Density-matrix bounds for HPNO as the N–O bond stretches, (7e, 6o)

The model geometry is planar Cs, with these bond lengths in Å: N–O 1.19; P–N 1.65; P–H 1.43. Angles: O–N–P 140°, H–P–N 92°. Dihedral: O–N–P–H 180°. From there N–O is set to r = 1, 1.19, 1.4, 1.7 and 2 Å, the pieces moving rigidly. At each point H is the Coulomb Hamiltonian of 7 electrons in the 6 natural orbitals of a ²A′ CASSCF/cc-pVDZ solution, with 12 inner orbitals (10 a′, 2 a″) kept full. This finite model is defined by its integrals in double precision, and its lower bounds say nothing about the continuum.

Orbitals at 1.19 Å (Cs labels; main atomic weights):
1 (a′): mixed; O 2p 53%, N 2p 36%
2 (a′): σ(N–O); O 2p 57%, N 2p 39%
3 (a″): π(N–O); O 2p 75%, N 2p 19%
4 (a′): in-plane π*(N–O); N 2p 45%, O 2p 44%
5 (a″): π*(N–O, P–N); N 2p 45%, P 3p 24%
6 (a′): σ*(N–O); N 2p 33%, O 2p 31%, N 2s 17%

E(r) is H's lowest doublet eigenvalue, in millihartree (mEh) from −470.507 hartree. The correlation energy will mean its depth below Φ, the high-spin determinant of these orbitals with most weight in that state. How do the lower bounds hold up along this path, and what do they prove about its shape?

Energy bounds are rounded outwards (lower ones down, upper ones up). The gaps and percentages that follow come from the printed numbers.

⟨H⟩ is linear in the one- and two-electron density matrices (the moments), so its minimum under conditions that every state obeys is a lower bound, here certified in interval arithmetic. The minimizing moments are called the optimum. With annihilators a, occupations n = a†a and their total N, ⟨B†B⟩ ≥ 0 for any linear combination B of monomials aa (D), a†a† (Q) or a†a (G). For aaa (T1) or a†aa (T2), the three-electron terms cancel in ⟨B†B + BB†⟩ ≥ 0. With S_z = S = 1/2, the sum rules are ⟨X(N↑ − 4)⟩ = ⟨X(N↓ − 3)⟩ = ⟨XS₊⟩ = 0 for X = 1 or a†a.

Full CI gives the trial state Ψ (²A′), which is numerically exact, so the gaps below are the lower bounds' own slack.
r | natural occupations | weight of Φ | correlation energy | E ≤
1 Å | 1.99 1.99 1.96 1.01 0.04 0.01 | 0.97 | 79.6 | −17.131
1.19 Å | 1.98 1.97 1.95 1.02 0.05 0.03 | 0.95 | 104 | −103.789
1.4 Å | 1.96 1.94 1.94 1.04 0.06 0.06 | 0.92 | 122 | −63.403
1.7 Å | 1.98 1.98 1.86 1.02 0.14 0.02 | 0.91 | 103 | 9.348
2 Å | 2.00 1.99 1.57 1.00 0.44 0.01 | 0.73 | 145 | 33.326

Lower bounds, with each gap as a share of the correlation energy:
r | DQ | DQG | DQG+T1 | DQG+T1+T2
1 Å | −287 (339%) | −19.44 (2.9%) | −18.436 (1.6%) | −17.233 (0.13%)
1.19 Å | −515 (395%) | −107.50 (3.6%) | −106.23 (2.3%) | −104.158 (0.35%)
1.4 Å | −635 (469%) | −69.23 (4.8%) | −67.55 (3.4%) | −64.356 (0.78%)
1.7 Å | −391 (389%) | 4.06 (5.1%) | 5.90 (3.3%) | 9.115 (0.23%)
2 Å | −329 (250%) | 30.07 (2.2%) | 31.23 (1.4%) | 33.242 (0.058%)
mean seconds | 0.09 | 0.2 | 0.3 | 2.2

Next is the DQG optimum, uncertified. An eigenvalue is the least value of a condition's mean square over B with coefficients of norm 1 (– if above −10⁻⁵).
r | DQG gap | largest difference from Ψ's occupations | T1 eigenvalue | T2 eigenvalue | gap closed by T1
1 Å | 2.309 | 0.0034 | −0.0011 | −0.0018 | 43%
1.19 Å | 3.711 | 0.0064 | −0.0022 | −0.0035 | 34%
1.4 Å | 5.827 | 0.0099 | −0.0046 | −0.0065 | 29%
1.7 Å | 5.288 | 0.011 | −0.0048 | −0.0085 | 35%
2 Å | 3.256 | 0.015 | −0.0048 | −0.0071 | 36%

At 1.19 Å, Ψ has the leading weights |222100⟩ 0.948, |220120⟩ 0.012, |121210⟩ 0.011 (digits are occupations of that point's natural orbitals, in order). The DQG optimum violates T1, for example on orbitals 1 [mixed], 2 [σ(N–O)] and 6 [σ*(N–O)]. Take B₁ = a₆↑a₂↓a₁↑ and B₂ = a₆↑a₂↓a₂↑ (braces are anticommutators).
rounded mean of | Ψ | DQG
{B₁†, B₁} = n₁↑n₂↓n₆↑ + (1−n₁↑)(1−n₂↓)(1−n₆↑) = 1 − n₁↑ − n₂↓ − n₆↑ + n₁↑n₂↓ + n₁↑n₆↑ + n₂↓n₆↑ | 0.0057 | 0.0042
{B₂†, B₂} = n₂↑n₂↓n₆↑ + (1−n₂↑)(1−n₂↓)(1−n₆↑) | 0.0038 | 0.0030
{B₁†, B₂} = [n₂↓n₆↑ − (1−n₂↓)(1−n₆↑)]a†₁↑a₂↑ = −(1 − n₂↓ − n₆↑)a†₁↑a₂↑ | −0.0040 | −0.0041
In the last column the cross term's size exceeds the Cauchy–Schwarz limit √(0.0042×0.0030) = 0.0035. For B = B₁ + B₂, ⟨B†B + BB†⟩ = 0.0042 + 0.0030 − 2×0.0041 = −0.0010, against 0.0015 in Ψ. Alone, this 2×2 block gains next to nothing.

That optimum also violates T2, for example on orbitals 1 [mixed], 2 [σ(N–O)], 3 [π(N–O)], 5 [π*(N–O, P–N)] and 6 [σ*(N–O)]. Take B₁ = a†₅↑a₆↓a₁↓, B₂ = a†₆↑a₆↓a₃↓ and B₃ = a†₅↑a₆↓a₂↓.
rounded mean of | Ψ | DQG
{B₁†, B₁} = n₁↓(1−n₅↑)n₆↓ + (1−n₁↓)n₅↑(1−n₆↓) = n₅↑ − n₁↓n₅↑ + n₁↓n₆↓ − n₅↑n₆↓ | 0.0126 | 0.0135
{B₂†, B₂} = n₃↓(1−n₆↑)n₆↓ + (1−n₃↓)n₆↑(1−n₆↓) | 0.0085 | 0.0079
{B₃†, B₃} = n₂↓(1−n₅↑)n₆↓ + (1−n₂↓)n₅↑(1−n₆↓) | 0.0057 | 0.0053
{B₁†, B₂} = −[n₆↓ + (1−n₆↓)]a†₁↓a†₆↑a₅↑a₃↓ = −a†₁↓a†₆↑a₅↑a₃↓ | −0.0009 | −0.0017
{B₁†, B₃} = [(1−n₅↑)n₆↓ − n₅↑(1−n₆↓)]a†₁↓a₂↓ = −(n₅↑ − n₆↓)a†₁↓a₂↓ | −0.0078 | −0.0086
{B₂†, B₃} = −[n₆↓ + (1−n₆↓)]a†₃↓a†₅↑a₆↑a₂↓ = −a†₃↓a†₅↑a₆↑a₂↓ | −0.0010 | −0.0017
For B = 2B₁ + B₂ + 3B₃, the last column gives ⟨B†B + BB†⟩ = 4×0.0135 + 0.0079 + 9×0.0053 − 4×0.0017 − 12×0.0086 − 6×0.0017 = −0.0106, against 0.0070 in Ψ. Alone, this 3×3 block gains next to nothing.

At 1.4 Å, where the DQG gap is largest in mEh, Ψ has the leading weights |222100⟩ 0.925, |121210⟩ 0.018, |211111⟩ 0.012. The DQG optimum violates T1, for example on orbitals 1 [in-plane π(N–O)], 2 [σ(N–O)], 3 [π(N–O)] and 6 [σ*(N–O)]. Take B₁ = a₆↓a₃↓a₁↓ and B₂ = a₆↓a₃↓a₂↓.
rounded mean of | Ψ | DQG
{B₁†, B₁} = n₁↓n₃↓n₆↓ + (1−n₁↓)(1−n₃↓)(1−n₆↓) = 1 − n₁↓ − n₃↓ − n₆↓ + n₁↓n₃↓ + n₁↓n₆↓ + n₃↓n₆↓ | 0.0218 | 0.0240
{B₂†, B₂} = n₂↓n₃↓n₆↓ + (1−n₂↓)(1−n₃↓)(1−n₆↓) | 0.0028 | 0.0012
{B₁†, B₂} = [n₃↓n₆↓ − (1−n₃↓)(1−n₆↓)]a†₁↓a₂↓ = −(1 − n₃↓ − n₆↓)a†₁↓a₂↓ | 0.0067 | 0.0075
In the last column the cross term's size exceeds the Cauchy–Schwarz limit √(0.0240×0.0012) = 0.0054. For B = B₁ − 3B₂, ⟨B†B + BB†⟩ = 0.0240 + 9×0.0012 − 6×0.0075 = −0.0102, against 0.0068 in Ψ. Alone, this 2×2 block gives E ≥ −69.21, closing 0.3% of the gap.

That optimum also violates T2, for example on orbitals 3 [π(N–O)], 5 [π*(N–O, P–N)] and 6 [σ*(N–O)]. Take B₁ = a†₃↑a₆↓a₅↓ and B₂ = a†₆↑a₅↓a₃↓.
rounded mean of | Ψ | DQG
{B₁†, B₁} = (1−n₃↑)n₅↓n₆↓ + n₃↑(1−n₅↓)(1−n₆↓) = n₃↑ − n₃↑n₅↓ − n₃↑n₆↓ + n₅↓n₆↓ | 0.9366 | 0.9339
{B₂†, B₂} = n₃↓n₅↓(1−n₆↑) + (1−n₃↓)(1−n₅↓)n₆↑ | 0.0010 | −0.0003
{B₁†, B₂} = [n₅↓ + (1−n₅↓)]a†₆↑a†₆↓a₃↓a₃↑ = a†₆↑a†₆↓a₃↓a₃↑ | −0.0215 | −0.0313
The last column's −0.0003 for B₂ is already impossible, and the cross term makes it worse. For B = B₁ + 18B₂, ⟨B†B + BB†⟩ = 0.9339 − 324×0.0003 − 36×0.0313 = −0.2901, against 0.4866 in Ψ. Alone, this 2×2 block gains next to nothing.

At 2 Å, Ψ has the leading weights |222100⟩ 0.732, |220120⟩ 0.168, |221110⟩ 0.086. The DQG optimum violates T1, for example on orbitals 2 [O 2pπ], 3 [σ(N–O)] and 5 [σ*(N–O)]. Take B₁ = a₃↓a₂↓a₂↑ and B₂ = a₅↓a₅↑a₃↓.
rounded mean of | Ψ | DQG
{B₁†, B₁} = n₂↑n₂↓n₃↓ + (1−n₂↑)(1−n₂↓)(1−n₃↓) = 1 − n₂↑ − n₂↓ − n₃↓ + n₂↑n₂↓ + n₂↑n₃↓ + n₂↓n₃↓ | 0.7513 | 0.7490
{B₂†, B₂} = n₃↓n₅↑n₅↓ + (1−n₃↓)(1−n₅↑)(1−n₅↓) | 0.0010 | −0.0002
{B₁†, B₂} = [n₃↓ + (1−n₃↓)]a†₂↑a†₂↓a₅↓a₅↑ = a†₂↑a†₂↓a₅↓a₅↑ | −0.0147 | −0.0354
The last column's −0.0002 for B₂ is already impossible, and the cross term makes it worse. For B = B₁ + 13B₂, ⟨B†B + BB†⟩ = 0.7490 − 169×0.0002 − 26×0.0354 = −0.2052, against 0.5381 in Ψ. Alone, this 2×2 block, the better of two tried, gives E ≥ 30.10, closing 0.9% of the gap.

One point's lower bound and another's upper bound enclose E(2 Å) − E(1.19 Å), which the trial energies put at 137.115.
conditions | at least | at most | width over that
DQG | 30.07 − (−103.789) = 133.859 | 33.326 − (−107.50) = 140.826 | 5.1%
DQG+T1 | 31.23 − (−103.789) = 135.019 | 33.326 − (−106.23) = 139.556 | 3.3%
DQG+T1+T2 | 33.242 − (−103.789) = 137.031 | 33.326 − (−104.158) = 137.484 | 0.33%
DQG proves that 1.19 Å is the lowest of these points in this orbital space, whereas DQ cannot rule out 1 Å, 1.4 Å, 1.7 Å or 2 Å.